A sum of squares for the XY model on a triangle

Each site has a spin ½ with Pauli matrices X, Y, Z, and a string is a product of these. Enclose the lowest eigenvalue E₀ of
  (a) H = 2X₁X₂ + 2X₁X₃ + 2X₂X₃ + Y₁Y₂ + Y₁Y₃ + Y₂Y₃
  (b) H = −X₁X₂ − X₁X₃ − X₂X₃ + Y₁Y₂ + Y₁Y₃ + Y₂Y₃
  (c) H = −X₁X₂ − 2X₁X₃ − 2X₂X₃ − 2Y₁Y₂ − 2Y₁Y₃ − 2Y₂Y₃

Bounds are rounded outwards (lower ones down, upper ones up). Percentages come from the rounded numbers as printed.

(a) Giving each term its own lowest eigenvalue, E₀ ≥ −9. The aim is to write the energy as a constant plus squares A†A, whose means cannot be negative. H is unchanged by the site permutations (1 2 3) and (1 2). Average the ground state over the group that these generate, and write ≃ between operators that then have equal means. Then H ≃ 6X₁X₂ + 3Y₁Y₂. In A†A, two strings with real coefficients leave a cross term only if they commute, and a relative factor i reverses that. Take
  A₁ = Y₂Y₃ − iX₁Y₂Z₃ − iX₁Z₂Y₃ − Z₂Z₃
    A₁†A₁ = 4 + 4X₁X₃ + 4X₁X₂ + 4X₂X₃ ≃ 4 + 12X₁X₂
  A₂ = X₁X₃ + iZ₁Y₂X₃ + iX₁Y₂Z₃ − Z₁Z₃
    A₂†A₂ = 4 + 4Y₁Y₂ + 4Y₂Y₃ + 4Y₁Y₃ ≃ 4 + 12Y₁Y₂
Let W = 2A₁†A₁ + A₂†A₂, and compare it with the energy term by term:
operator | coefficient in W | in 4H
X₁X₂ | 2·12 = 24 | 24
Y₁Y₂ | 12 | 12
1 | 2·4 + 4 = 12 | 0
So 4H ≃ W − 12. As ⟨W⟩ ≥ 0, E₀ ≥ −3.

For an upper bound, take the state (unnormalized, with Z = 1 on ↑):
  |↑↓↓⟩ − |↓↓↑⟩ on sites 1, 2 and 3, with ⟨X₁X₂⟩ = ⟨Y₁Y₂⟩ = ⟨X₂X₃⟩ = ⟨Y₂Y₃⟩ = 0, ⟨X₁X₃⟩ = ⟨Y₁Y₃⟩ = −1
This gives ⟨H⟩ = 2·(−1) − 1 = −3. The bounds meet, so E₀ = −3.

(b) Term by term, E₀ ≥ −6. Average as before. Then H ≃ −3X₁X₂ + 3Y₁Y₂. Take
  A₁ = 2X₁X₂ + 2iY₁Z₂X₃ + 6iX₁Z₂Y₃ − 2Z₁Z₂ + 3Z₁Z₃ − 6Z₂Z₃
    A₁†A₁ = 93 + 24Y₂Y₃ + 8Y₁Y₂ + 48Z₁Z₃ − 80X₁X₃ + 48Y₁Y₃ − 12Z₂Z₃ − 36Z₁Z₂ ≃ 93 + 80Y₁Y₂ − 80X₁X₂
Let W = 3A₁†A₁:
operator | in W | in 80H
X₁X₂ | 3·(−80) = −240 | −240
Y₁Y₂ | 3·80 = 240 | 240
1 | 3·93 = 279 | 0
So 80H ≃ W − 279. Thus E₀ ≥ −3.4875.

For an upper bound, take the state:
  5|↑↑↑⟩ + 3|↑↓↓⟩ + 3|↓↑↓⟩ + 3|↓↓↑⟩ on sites 1, 2 and 3, with ⟨X₁X₂⟩ = ⟨X₁X₃⟩ = ⟨X₂X₃⟩ = 12/13, ⟨Y₁Y₂⟩ = ⟨Y₁Y₃⟩ = ⟨Y₂Y₃⟩ = −3/13
This gives ⟨H⟩ = −12/13 − 12/13 − 12/13 − 3/13 − 3/13 − 3/13 = −45/13 ≤ −3.4615.

Hence −3.4875 ≤ E₀ ≤ −3.4615, a gap of 0.75% of the trial energy's depth below the spectrum's mean (at 0). Numerically (uncertified) E₀ ≈ −3.4641, so the lower bound has 90% of the slack.

(c) Term by term, E₀ ≥ −11. H is unchanged by the site permutation (1 2). Average the ground state over the group that this generates, and write ≃ between operators that then have equal means. Then H ≃ −X₁X₂ − 4X₁X₃ − 2Y₁Y₂ − 4Y₁Y₃. Take
  A₁ = 3X₁X₂ − 5Y₁Y₃ + 3Y₂Y₃ + 4iY₁Z₂X₃ − 7iY₁X₂Z₃ + Z₁Z₃
    A₁†A₁ = 109 + 42Z₁Z₃ − 30Y₁Y₂ − 40Z₂Z₃ − 70X₂X₃ + 10X₁X₃ − 56Y₂Y₃ − 14X₁X₂ ≃ 109 + 2Z₁Z₃ − 30Y₁Y₂ − 60X₁X₃ − 56Y₁Y₃ − 14X₁X₂
Let W = A₁†A₁:
operator | in W | in 15H
X₁X₂ | −14 | −15
X₁X₃ | −60 | −60
Y₁Y₂ | −30 | −30
Y₁Y₃ | −56 | −60
Z₁Z₃ | 2 | 0
1 | 109 | 0
So 15H ≃ W − 109 − X₁X₂ − 4Y₁Y₃ − 2Z₁Z₃. As ⟨W⟩ ≥ 0 and no string's mean exceeds 1 in size, E₀ ≥ (−109 − 1 − 4 − 2)/15 = −116/15 ≥ −7.7334.

For an upper bound, take the state:
  |↑↑↑⟩ − 6|↑↓↓⟩ − 6|↓↑↓⟩ − 7|↓↓↑⟩ on sites 1, 2 and 3, with ⟨X₁X₂⟩ = 29/61, ⟨X₁X₃⟩ = ⟨X₂X₃⟩ = 36/61, ⟨Y₁Y₂⟩ = 43/61, ⟨Y₁Y₃⟩ = ⟨Y₂Y₃⟩ = 48/61
This gives ⟨H⟩ = −29/61 − 2·(36/61) − 2·(36/61) − 2·(43/61) − 2·(48/61) − 2·(48/61) = −451/61 ≤ −7.3934.

Hence −7.7334 ≤ E₀ ≤ −7.3934, a gap of 4.6% of the trial energy's depth below the spectrum's mean (at 0). Numerically E₀ ≈ −7.4029, so the lower bound has 97% of the slack.